A waveguide of width 4 with three bulges

x | 0 | 2 | 4 | 6 | 10 | 14 | 16 | 20 | 23 | 29 | 32 | 33
ceiling | 4 | 6 | 7 | 4 | 2 | 2 | 2 | −1 | −1 | −4 | −1 | −2
floor | 0 | −1 | 0 | −1 | −3 | −3 | −4 | −5 | −6 | −6 | −5 | −6

Two hard walls run straight between these heights, and level beyond them. Bound the eigenvalues λₙ of −∇² below the continuum.

Bounds are rounded outwards (lower ones down, upper ones up), and all levels with the potential V are rounded down. Gaps and percentages come from the printed numbers.

The continuum's edge is π²/16 = 0.6168503. A cross-section of width w costs at least V = π²/w², so the lowest level of −f″ + Vf is a lower bound. Trial states f(x) times the local transverse ground state instead see W = V + (π²(a² + ab + b²)/3 + (a − b)²/4)/w², where a and b are the floor's and ceiling's slopes. So every level of −f″ + Wf is an upper bound (Born–Huang).

x | w | a, b | Ww²
0 to 2 | 4 to 7 | −1/2, 1 | 5π²/4 + 9/16 = 12.90
2 to 4 | 7 | 1/2, 1/2 | 5π²/4 = 12.34
4 to 6 | 7 to 5 | −1/2, −3/2 | 25π²/12 + 1/4 = 20.81
6 to 10 | 5 | −1/2, −1/2 | 5π²/4 = 12.34
10 to 14 | 5 | 0, 0 | π² = 9.870
14 to 16 | 5 to 6 | −1/2, 0 | 13π²/12 + 1/16 = 10.75
16 to 20 | 6 to 4 | −1/4, −3/4 | 61π²/48 + 1/16 = 12.61
20 to 23 | 4 to 5 | −1/3, 0 | 28π²/27 + 1/36 = 10.26
23 to 29 | 5 to 2 | 0, −1/2 | 13π²/12 + 1/16 = 10.75
29 to 32 | 2 to 4 | 1/3, 1 | 40π²/27 + 1/9 = 14.73
32 to 33 | 4 | −1, −1 | 2π² = 19.74

At the energy edge − κ², the solution that decays on the left starts with f′/f = κ. By Sturm, a level lies lower exactly if f has a node or ends with f′/f < −κ. In unit steps, integrate with each step's least V at κ = 0.56, and with its largest W at κ = 0.4. The integration carries unrounded values.

to x | w there | least V | f′/f | largest W | f′/f
1 | 11/2 | 0.326 | 0.375 | 0.806 | 0.525
2 | 7 | 0.201 | 0.194 | 0.426 | 0.323
3 | 7 | 0.201 | 0.074 | 0.252 | 0.076
4 | 7 | 0.201 | −0.029 | 0.252 | −0.133
5 | 6 | 0.201 | −0.139 | 0.578 | −0.019
6 | 5 | 0.274 | −0.196 | 0.832 | 0.321
7 | 5 | 0.395 | −0.132 | 0.493 | 0.271
8 | 5 | 0.395 | −0.050 | 0.493 | 0.242
9 | 5 | 0.395 | 0.041 | 0.493 | 0.225
10 | 5 | 0.395 | 0.125 | 0.493 | 0.214
11 | 5 | 0.395 | 0.190 | 0.395 | 0.123
12 | 5 | 0.395 | 0.236 | 0.395 | 0.053
13 | 5 | 0.395 | 0.264 | 0.395 | −0.010
14 | 5 | 0.395 | 0.281 | 0.395 | −0.074
15 | 11/2 | 0.326 | 0.238 | 0.430 | −0.109
16 | 6 | 0.274 | 0.168 | 0.356 | −0.241
17 | 11/2 | 0.274 | 0.118 | 0.417 | −0.372
18 | 5 | 0.326 | 0.126 | 0.504 | −0.514
19 | 9/2 | 0.395 | 0.192 | 0.622 | −0.697
20 | 4 | 0.487 | 0.309 | 0.788 | −1.074
21 | 13/3 | 0.526 | 0.401 | 0.641 | node
22 | 14/3 | 0.453 | 0.394 | 0.547 | –
23 | 5 | 0.395 | 0.349 | 0.471 | –
24 | 9/2 | 0.395 | 0.327 | 0.531 | –
25 | 4 | 0.487 | 0.383 | 0.672 | –
26 | 7/2 | 0.617 | 0.495 | 0.878 | –
27 | 3 | 0.806 | 0.650 | 1.195 | –
28 | 5/2 | 1.097 | 0.845 | 1.721 | –
29 | 2 | 1.579 | 1.096 | 2.689 | –
30 | 8/3 | 1.388 | 1.048 | 3.683 | –
31 | 10/3 | 0.888 | 0.818 | 2.072 | –
32 | 4 | 0.617 | 0.633 | 1.326 | –
33 | 4 | 0.617 | 0.583 | 1.234 | –

The first ends above −0.56 with no node, so no level is below 0.3032. The second has a node, so λ₁ ≤ 0.4569. These and finer steps give these levels, where with V only the first is a bound:

step | levels with V | with W
1 | 0.3135, 0.3843, 0.4875, 0.5547 | 0.4556, 0.5151, 0.6063
1/4 | 0.3293, 0.3998, 0.5020, 0.5803 | 0.4418, 0.4740, 0.5828
1/32 | 0.3347, 0.4045, 0.5066, 0.5883 | 0.4373, 0.4643, 0.5763

Cutting off a lead 1.5 widths down with a Robin wall of coefficient κ leaves a tail that costs at least its threshold minus κ². So λₙ is at least the smaller of that and the cut region's n-th level, which finite elements bound by Lehmann–Goerisch. The same functions, with tails that decay at the rate κ, give upper bounds. Binding is the edge minus the upper bound.

n | κ | lower | upper | binding/edge | gap/binding
1 | 0.458 | 0.407030 | 0.407039 | 34.0% | 0.0043%
2 | 0.4213 | 0.439296 | 0.439297 | 28.8% | 0.00056%
3 | 0.2409 | 0.558782 | 0.558785 | 9.41% | 0.0052%

Neumann cuts at x = 0 and 33 leave level 4 at or above 0.6226, so exactly three levels lie below the edge. Of the binding energies of the first three, in steps of 1/32, V gives 134%, 120% and 190%, and W gives 86%, 86% and 70%. The stepped V also has one spurious level.